Quantum Max Cut on a polyhedron of 10 triangles and 3 quadrilaterals, with weights

On 10 qubits, hᵢⱼ = (1 − SWAPᵢⱼ)/2 projects on a singlet. Bound the top eigenvalue λ of Σ w hᵢⱼ over the 21 edges:
w = 3 on 1–2, 1–7, 2–6, 6–8, 7–10, 8–9, 9–10
w = 2 on 1–6, 2–3, 3–9, 4–5, 4–6, 4–8, 5–6, 5–8, 8–10
w = 1 on 2–7, 3–4, 6–7, 7–8, 7–9

Bounds are rounded outwards (lower ones down, upper ones up). Percentages come from the printed bounds, and the share of λ that the matching achieves is rounded down.

Any state's score bounds λ from below. A maximum cut, {1,3,6,8,10} | {2,4,5,7,9}, misses 1–6, 2–7, 4–5, 6–8, 7–9, 8–10, and scores 33/2 as a product state. Singlets on the matching 1–7, 2–3, 4–5, 6–8, 9–10 leave 1/4 on the other edges, and score 13 + 31/4 = 20.75.

From above, a star of d edges has Σh ≤ (d+1)/2, so the positive parts of 2⟨h⟩ − 1 form a fractional matching. Its dual, yᵢ + yⱼ ≥ w with y = 2 on {2,6,7,9} and 1 on {1,4,5,8,10} (0 elsewhere), gives λ ≤ (44 + 13)/2 = 28.5.

Squares of Hermitian operators are nonnegative, and expand by h² = h and {hᵢⱼ, hᵢₖ} = (hᵢⱼ + hᵢₖ − hⱼₖ)/2. Images are under (1 10)(2 9)(6 8).
  (5 − 2h₁,₂ − 3(h₂,₃ + h₂,₆))² = 25 − 10h₁,₂ − 13.5(h₂,₃ + h₂,₆) − 3(h₁,₃ + h₁,₆) − 4.5h₃,₆, weight 3, 2 images
  (9 − 5(h₂,₃ + h₃,₉) − 3h₃,₄)² = 81 − 45(h₂,₃ + h₃,₉) − 30h₃,₄ − 7.5(h₂,₄ + h₄,₉) − 12.5h₂,₉, weight 3
  (3 − (h₂,₆ + h₄,₆ + h₅,₆) − 2h₆,₈)² = 9 − 3(h₂,₆ + h₄,₆ + h₅,₆) − 5h₆,₈ − 0.5(h₂,₄ + h₂,₅ + h₄,₅) − (h₂,₈ + h₄,₈ + h₅,₈), weight 26, 2 images
  (4 − 2(h₁,₇ + h₇,₁₀) − (h₆,₇ + h₇,₈))² = 16 − 8(h₁,₇ + h₇,₁₀) − 4.5(h₆,₇ + h₇,₈) − (h₁,₆ + h₁,₈ + h₆,₁₀ + h₈,₁₀) − 2h₁,₁₀ − 0.5h₆,₈, weight 14
  (5 − 3(h₁,₇ + h₇,₁₀) − (h₆,₇ + h₇,₈))² = 25 − 13.5(h₁,₇ + h₇,₁₀) − 5.5(h₆,₇ + h₇,₈) − 1.5(h₁,₆ + h₁,₈ + h₆,₁₀ + h₈,₁₀) − 4.5h₁,₁₀ − 0.5h₆,₈, weight 5
  (3 − 2(h₁,₂ + h₁,₆ + h₂,₆))² = 9 − 6(h₁,₂ + h₁,₆ + h₂,₆), weight 25, 2 images
  (3 − 2(h₁,₂ + h₁,₇ + h₂,₇))² = 9 − 6(h₁,₂ + h₁,₇ + h₂,₇), weight 15, 2 images
  (3 − 2(h₄,₅ + h₄,₆ + h₅,₆))² = 9 − 6(h₄,₅ + h₄,₆ + h₅,₆), weight 13, 2 images
The weighted sum is ≥ 0, with constant 2×3×25 + 3×81 + 2×26×9 + 14×16 + 5×25 + 2×25×9 + 2×15×9 + 2×13×9 = 2164. Dropping non-edges, each coefficient of −h should reach 90w:
  1–2, 9–10: 3×10 + 25×6 + 15×6 = 270
  1–6, 8–10: 3×3 + 14×1 + 5×1.5 + 25×6 = 180.5
  1–7, 7–10: 14×8 + 5×13.5 + 15×6 = 269.5, short by 0.5 each
  2–3, 3–9: 3×13.5 + 3×45 = 175.5, short by 4.5 each
  2–6, 8–9: 3×13.5 + 26×3 + 25×6 = 268.5, short by 1.5 each
  2–7, 7–9: 15×6 = 90
  3–4: 3×30 = 90
  4–5: 2×26×0.5 + 2×13×6 = 182
  4–6, 4–8: 26×3 + 26×1 + 13×6 = 182
  5–6, 5–8: 26×3 + 26×1 + 13×6 = 182
  6–7, 7–8: 14×4.5 + 5×5.5 = 90.5
  6–8: 2×26×5 + 14×0.5 + 5×0.5 = 269.5, short by 0.5
Since h ≤ 1, λ ≤ (2164 + 13.5)/90 < 24.1945.

Diagonalization certifies 22.26786 ≤ λ ≤ 22.26787. Measured from the lower end, the stars are 28% off and these squares 8.7%. At level k of a hierarchy, a semidefinite program finds the best sum of squares of degree-k polynomials in Paulis or swaps:
  Pauli level 1 (27 moments): λ ≤ 27.8924, 25% off
  swap level 1 (357 moments): λ ≤ 22.7972, 2.4% off
  Pauli level 2 (357 moments, 0.1 s): λ ≤ 22.3851, 0.53% off
  swap level 1 plus products of two edges (1724 moments, 5 s): λ ≤ 22.26787, <0.001% off

Uncertified ⟨h⟩ at swap level 1 (in brackets, the top eigenstate), for one edge of each symmetry class: 0.65 (0.67) on 1–2, 0.26 (0.31) on 1–6, 0.72 (0.72) on 1–7, 0.66 (0.69) on 2–3, 0.53 (0.36) on 2–6, 0.11 (0.08) on 2–7, 0.54 (0.37) on 3–4, 0.81 (0.98) on 4–5, 0.31 (0.24) on 4–6, 0.34 (0.26) on 5–6, 0.29 (0.25) on 6–7, 0.73 (0.92) on 6–8. The relaxation puts 7.610 on the 21 pairs within {2…6,8,9}, where a total spin ≥ 1/2 allows (7 − 1)(7 + 3)/8 = 7.5. That constraint alone gives 22.7519, closing 9% of the gap.

Total spin 5 scores 0. For each lower total spin S, the top eigenvalue, and its bound from swap level 1 with ⟨hS²⟩ = S(S+1)⟨h⟩ imposed:
  S = 4, irrep [9,1], dimension 10 − 1 = 9: x/2 ≈ 8.599, where x³ − 33x² + 322x − 864 = 0; bound 8.601
  S = 3, irrep [8,2], dimension 45 − 10 = 35: 14.497; bound 14.959
  S = 2, irrep [7,3], dimension 120 − 45 = 75: 18.784; bound 19.427
  S = 1, irrep [6,4], dimension 210 − 120 = 90: 21.205; bound 21.988
  S = 0, irrep [5,5], dimension 252 − 210 = 42: 22.268; bound 22.680
Only S = 0 has a bound reaching λ.

By the printed squares alone, the matching achieves 20.75/24.1945 ≥ 85.7% of λ.